The order of the levels of a string-breaking potential for bottom–charm mesons

In the continuum in three dimensions, H = −0.4∇² + V(r), in GeV and GeV⁻¹, for a reduced mass of 1.25, with V(r) = −0.5/r + 4(1 − e^(−0.05r)). A level's label starts with its number of radial nodes plus one. In what order do the lowest levels come, and how short a proof does each step have?

Bounds are rounded outwards (lower ones down, upper ones up), and each staircase's heights away from the curve that it bounds, sometimes with an extra margin. Gaps between levels come from the printed numbers.

At a fixed energy ε, w = √r times the radial function obeys w″ = Qw in the variable ln r, with Q = (ℓ + ½)² + 2.5r²(V − ε). By Sturm's theorem its zeros count the sector's levels below ε, and raising Q can only remove zeros. So a staircase above Q can prove that one level is below ε, and a staircase below Q that the next is above. The table lists consecutive levels from a validated integration, with the running number of states, not counting spin. It then gives the gap to the next level, between the middles of their intervals and relative to the lower one's binding energy below V(∞) = 4, a separating ε, and the fewest steps found for the two staircases, with at most 60 each and round radii.

level | E between | states | gap | ε | steps
1s | 0.174 and 0.175 | 1 | 11% | 0.4 | 6 + 3
1p | 0.593 and 0.594 | 4 | 3.9% | 0.66 | 11 + 18
2s | 0.725 and 0.726 | 5 | 3.8% | 0.81 | 17 + 8
1d | 0.850 and 0.851 | 10 | 4.0% | 0.89 | 14 + 9
2p | 0.9755 and 0.9756 | 13 | 2.7% | 1.03 | 20 + 11
1f | 1.0565 and 1.0566 | 20 | 0.98% | – | none found
3s | 1.0853 and 1.0854 | 21 | 2.8% | 1.13 | 41 + 19
2d | 1.1682 and 1.1683 | 26 | 2.3% | 1.21 | 21 + 11
1g | 1.2340 and 1.2341 | 35 | – | – | –

Two of these pairs of staircases are written out below. On a step of height ±k², let a be k times its length in ln r. Then y = w′/w becomes k(y + k tanh a)/(k + y tanh a) for +k², and k(y − k tan a)/(k + y tan a) for −k². A finite first step starts w at y = k, and the last step adds a zero if it's entered with y < −k. A wall is an infinitely high step, which starts w at zero or ends the count. Each row gives the radius where a step ends, its height (proved in interval arithmetic), a, the new y and the zeros so far. The proof itself uses unrounded a and y.

For 2s < 0.81, Q = 0.25 − 1.25r + 7.975r² − 10r²e^(−0.05r), and a staircase above Q must give at least two zeros:
r | height | a | y | zeros
0.145 | 0.26 | – | 0.5099 | 0
0.26 | 0.03 | 0.1011 | 0.4067 | 0
0.38 | −0.2 | 0.1697 | 0.2855 | 0
0.49 | −0.49 | 0.1780 | 0.1487 | 0
0.64 | −0.79 | 0.2374 | −0.06372 | 0
0.8 | −1.25 | 0.2495 | −0.3537 | 0
0.96 | −1.79 | 0.2439 | −0.7351 | 0
1.2 | −2.38 | 0.3442 | −1.554 | 0
2.2 | −3.32 | 1.104 | 7.457 | 1
2.6 | −7.25 | 0.4498 | 2.634 | 1
3.9 | −8.44 | 1.178 | −1.373 | 1
4.4 | −6.22 | 0.3008 | −2.588 | 1
4.8 | −3.24 | 0.1566 | −3.717 | 1
5.3 | 2.14 | 0.1450 | −5.528 | 1
6.1 | 15.1 | 0.5463 | −12.31 | 1
8.1 | 75.77 | 2.468 | 9.465 | 2
∞ | wall | – | – | 2

For 1d > 0.81, Q = 6.25 − 1.25r + 7.975r² − 10r²e^(−0.05r), and a staircase below Q must give no zeros:
r | height | a | y | zeros
1.3 | 2.26 | – | 1.503 | 0
1.75 | 0.42 | 0.1926 | 1.129 | 0
2.1 | −0.91 | 0.1739 | 0.7955 | 0
2.5 | −2.19 | 0.2580 | 0.3547 | 0
4.3 | −3.37 | 0.9956 | −1.908 | 0
5 | −0.8 | 0.1349 | −2.857 | 0
6 | 4.67 | 0.3940 | −4.056 | 0
∞ | 19.15 | – | k ≈ 4.376 | 0

For 1d < 0.89, Q = 6.25 − 1.25r + 7.775r² − 10r²e^(−0.05r), and a staircase above Q must give at least one zero:
r | height | a | y | zeros
1.15 | 6.26 | – | 2.502 | 0
1.55 | 2.61 | 0.4822 | 1.904 | 0
1.85 | 0.76 | 0.1542 | 1.527 | 0
2.15 | −0.65 | 0.1212 | 1.161 | 0
2.45 | −2.01 | 0.1852 | 0.7765 | 0
2.75 | −3.24 | 0.2079 | 0.3637 | 0
3.1 | −4.29 | 0.2481 | −0.1542 | 0
4.1 | −5.11 | 0.6320 | −1.905 | 0
4.5 | −3.63 | 0.1774 | −2.736 | 0
5 | −0.32 | 0.05960 | −3.894 | 0
5.6 | 6.07 | 0.2792 | −5.657 | 0
6.4 | 19.29 | 0.5865 | −10.42 | 0
8.5 | 85.03 | 2.617 | 10.99 | 1
∞ | wall | – | – | 1

For 2p > 0.89, Q = 2.25 − 1.25r + 7.775r² − 10r²e^(−0.05r), and a staircase below Q must give at most one zero:
r | height | a | y | zeros
0.63 | 0.7 | – | 0.8367 | 0
0.96 | −0.57 | 0.3180 | 0.4309 | 0
1.25 | −1.85 | 0.3590 | −0.07108 | 0
1.6 | −3.48 | 0.4605 | −1.016 | 0
2.05 | −5.57 | 0.5849 | −3.606 | 0
4.8 | −9.74 | 2.655 | −1.214 | 1
5.6 | −5.86 | 0.3732 | −2.690 | 1
6.6 | 2.06 | 0.2358 | −4.166 | 1
∞ | 19.51 | – | k ≈ 4.417 | 1